The best order of 8 unequal line charges in a linear harmonic trap

8 classical particles move on the x axis: 3 of kind A (charge q = 1, trap energy 0.5x² − 0.5x), 3 of kind B (charge q = 4, trap energy 2x² + 0.4x) and 2 of kind C (charge q = 4, trap energy 2x² − 0.4x). A pair at distance r adds −qq′ ln r. Find the order in the ground state, and enclose its energy E₀.

Bounds, including the cost of other orders, are rounded outwards (lower ones down, upper ones up), and the closest rival's energy down and its slack up. Percentages come from the printed bounds.

In a fixed order each pair energy is convex in x′ − x, so it lies above its tangent at trial positions, a constant force qq′/r. The particles then decouple. With G the net force on one from the others and the linear term, minimizing kx²/2 − Gx, where k = q, gives E ≥ E_trial − Σ (kx − G)²/(2k) for that whole order. Take BBBCCAAA at −4.6, −2.5, −0.7, 1.2, 3, 4.4, 5.2, 6. For each later particle, a row gives the distance, the pair energy and the force on that particle.
B₁ | 2.1, −11.871, 7.619 | 3.9, −21.776, 4.103 | 5.8, −28.126, 2.759 | 7.6, −32.45, 2.105 | 9, −8.789, 0.444 | 9.8, −9.13, 0.408 | 10.6, −9.443, 0.377
B₂ | 1.8, −9.405, 8.889 | 3.7, −20.933, 4.324 | 5.5, −27.276, 2.909 | 6.9, −7.726, 0.58 | 7.7, −8.165, 0.519 | 8.5, −8.56, 0.471
B₃ | 1.9, −10.27, 8.421 | 3.7, −20.933, 4.324 | 5.1, −6.517, 0.784 | 5.9, −7.1, 0.678 | 6.7, −7.608, 0.597
C₄ | 1.8, −9.405, 8.889 | 3.2, −4.653, 1.25 | 4, −5.545, 1 | 4.8, −6.274, 0.833
C₅ | 1.4, −1.346, 2.857 | 2.2, −3.154, 1.818 | 3, −4.394, 1.333
A₆ | 0.8, 0.223, 1.25 | 1.6, −0.47, 0.625
A₇ | 0.8, 0.223, 1.25
particle | G | kx | slack
B₁ | −18.215 | −18.4 | 0.0043
B₂ | −10.473 | −10 | 0.028
B₃ | −2.212 | −2.8 | 0.043
C₄ | 3.932 | 4.8 | 0.094
C₅ | 12.619 | 12 | 0.048
A₆ | 4.54 | 4.4 | 0.0098
A₇ | 4.923 | 5.2 | 0.038
A₈ | 5.986 | 6 | 9.8×10⁻⁵
The rows' pair energies sum to −121.585 − 82.065 − 52.428 − 25.877 − 8.894 − 0.247 + 0.223, and the trap adds 105.280. The minimum for BBBCCAAA is therefore in [−185.86, −185.59].

trial for BBBCCAAA | lower | upper | gap/(Σ_pairs qq′)
equal spacing 1.5 from −3.75, matched to the equilibrium | −203 | −176 | 12%
equilibrium rounded to 0.1 | −185.86 | −185.59 | 0.12%
equilibrium rounded to 0.01 | −185.6419 | −185.6406 | 0.00058%
equilibrium rounded to 0.001 | −185.6408630 | −185.6408541 | 4.0×10⁻⁶%
Here Σ_pairs qq′ = 223.

The closest rival, BBBCACAA, taken at −4.6, −2.5, −0.7, 1.1, 2.4, 3.6, 5.1, 5.9, has the unbalanced forces 0.155, −0.556, 0.196, 0.83, −0.134, −0.377, −0.185, 0.171, so it can't go below its energy less its slack, −184.606 − 0.192 = −184.798. Certifying all 560 orders at their equilibria, in interval arithmetic, took 1.4 s. The table has the lowest 14 and the highest two.
rank | order | spacings | E, at least
1 | BBBCCAAA | 2.06, 1.85, 1.84, 1.87, 1.39, 0.74, 0.83 | −185.6408567
2 | BBBCACAA | 2.06, 1.84, 1.83, 1.24, 1.19, 1.49, 0.87 | −184.648
3 | BBCBCAAA | 2.07, 1.87, 1.76, 1.90, 1.39, 0.74, 0.83 | −184.21
4 | BBBACCAA | 2.06, 1.84, 1.23, 1.12, 1.89, 1.50, 0.87 | −183.85
5 | BBBCAACA | 2.06, 1.84, 1.83, 1.21, 0.61, 1.18, 1.69 | −183.43
6 | BBCBACAA | 2.07, 1.87, 1.75, 1.26, 1.19, 1.49, 0.87 | −183.22
7 | BBABCCAA | 2.06, 1.25, 1.09, 1.82, 1.91, 1.51, 0.87 | −182.77
8 | BCBBCAAA | 2.10, 1.79, 1.79, 1.91, 1.39, 0.74, 0.83 | −182.74
9 | BBCCBAAA | 2.07, 1.88, 1.79, 1.82, 1.42, 0.74, 0.83 | −182.72
10 | BBBACACA | 2.06, 1.84, 1.22, 1.11, 1.25, 1.22, 1.70 | −182.70
11 | BBCABCAA | 2.07, 1.87, 1.18, 1.08, 1.92, 1.51, 0.87 | −182.01
12 | BBCBAACA | 2.07, 1.87, 1.75, 1.23, 0.61, 1.18, 1.69 | −182.00
13 | BBBCAAAC | 2.06, 1.84, 1.83, 1.20, 0.59, 0.59, 1.21 | −181.91
14 | BBBAACCA | 2.06, 1.83, 1.19, 0.57, 1.08, 1.94, 1.72 | −181.78
559 | AACACBBB | 0.80, 1.28, 1.24, 1.10, 1.69, 1.79, 2.03 | −162.06
560 | AAACCBBB | 0.78, 0.68, 1.18, 1.79, 1.71, 1.80, 2.03 | −161.42
The first equilibrium's energy is at most −185.6408566. So −185.6408567 ≤ E₀ ≤ −185.6408566, and the ground state is BBBCCAAA. Any other order costs at least 0.99 more, about 0.44% of Σ_pairs qq′.